Slowest relaxation of a stirred mixture of 4 species

N particles react by
2A ⇌ A + C, k = 1 forward, 1 back
A + B ⇌ B + D, k = 3 forward, 1 back
A + C ⇌ 2B, k = 1 forward, 1 back
A + D ⇌ 2C, k = 1 forward, 3 back
B + C ⇌ 2D, k = 9 forward, 1 back
B + D ⇌ 2C, k = 1 forward, 3 back
2C ⇌ 2D, k = 9 forward, 1 back
at rates k·nn′/N, or k·n(n − 1)/N for like reactants. Bound the master equation's least nonzero decay rate Δ, over all compositions, as N → ∞.

All bounds are rounded outwards (lower ones down, upper ones up). The percentage width comes from the printed bounds.

Write dp/dt = −Hp/N. Detailed balance holds at A:B:C:D = 1:1:1:3, so H is similar to a sum of positive terms hᵢⱼ, one for each pair of particles. Two particles: H = [[2,−1,0], [−2,2,−2], [0,−1,2]] on AA,AC,BB; H = [[3,0,0,−1,0,0], [0,1,0,0,−6,0], [0,0,9,0,0,−2], [−3,0,0,2,−6,0], [0,−1,0,−1,30,−2], [0,0,−9,0,−18,4]] on AB,AD,BC,BD,CC,DD; and H = 0 on any other pair. So a pair term has norm at most 31.734.

Upper bounds. The fractions obey a′ = −a² − 3ab − ad + b² + bd + 3c², b′ = 2ac − 2b² − 9bc − bd + 3c² + d², c′ = a² − 2ac + 2ad + b² − 9bc + 2bd − 30c² + 3d², d′ = 3ab − ad + 18bc − 2bd + 24c² − 4d². Near an equilibrium, linear observables are eigenfunctions up to an error of order 1/√N, so each nonzero eigenvalue x of the linearized dynamics is at least Δ. Its matrix is minus the Jacobian. For example, by composition A:B:C:D,
1:1:1:3 has [[8,−2,−6,0], [−2,16,1,−5], [−6,1,71,−22], [0,−15,−66,27]]/6, x(12x³ − 244x² + 943x − 916) = 0, so Δ ≤ 1.5351.

Lower bounds. H² sums products of pair terms that coincide (≥ 0), share one particle (T) or are disjoint (R ≥ 0). If T + tR ≥ κH for n particles and some fixed t, averaging over the n-subsets of N particles gives T + tR(n − 3)/(N − 3) ≥ κH(N − 2)/(n − 2). For large N the left side is at most H², so Δ ≥ κ/(n − 2).

Lower bounds on Δ as n grows. Knabe's version uses only the n-particle gap ε and the pair term's norm, and the other columns are κ/(n − 2):
n | largest matrix | gap ε of H ≥ | Knabe (ε − 31.734)/(n − 2) | t = 0 | t = 1 | t = 100 | seconds
3 | 20 | 1.154 | none | fails (≈ −13) | fails (≈ −13) | fails (≈ −13) | 0.03
4 | 35 | 3.313 | none | fails (≈ −5.3) | fails (≈ −4.7) | 0.829 | 0.03
5 | 56 | 5.342 | none | fails (≈ −2.6) | fails (≈ −1.4) | 1.505 | 0.03
7 | 120 | 8.573 | none | fails (≈ −0.55) | 0.584 | 1.523 | 0.07
10 | 286 | 13.23 | none | 0.458 | 1.15 | 1.5288 | 0.4

So 1.5288 ≤ Δ ≤ 1.5351, a width of 0.41% of the upper bound. A worst state (uncertified) at n = 10, t = 100 has mean composition 23:15:15:47%, against 17:17:17:50% (100% in all before rounding) for the best equilibrium above.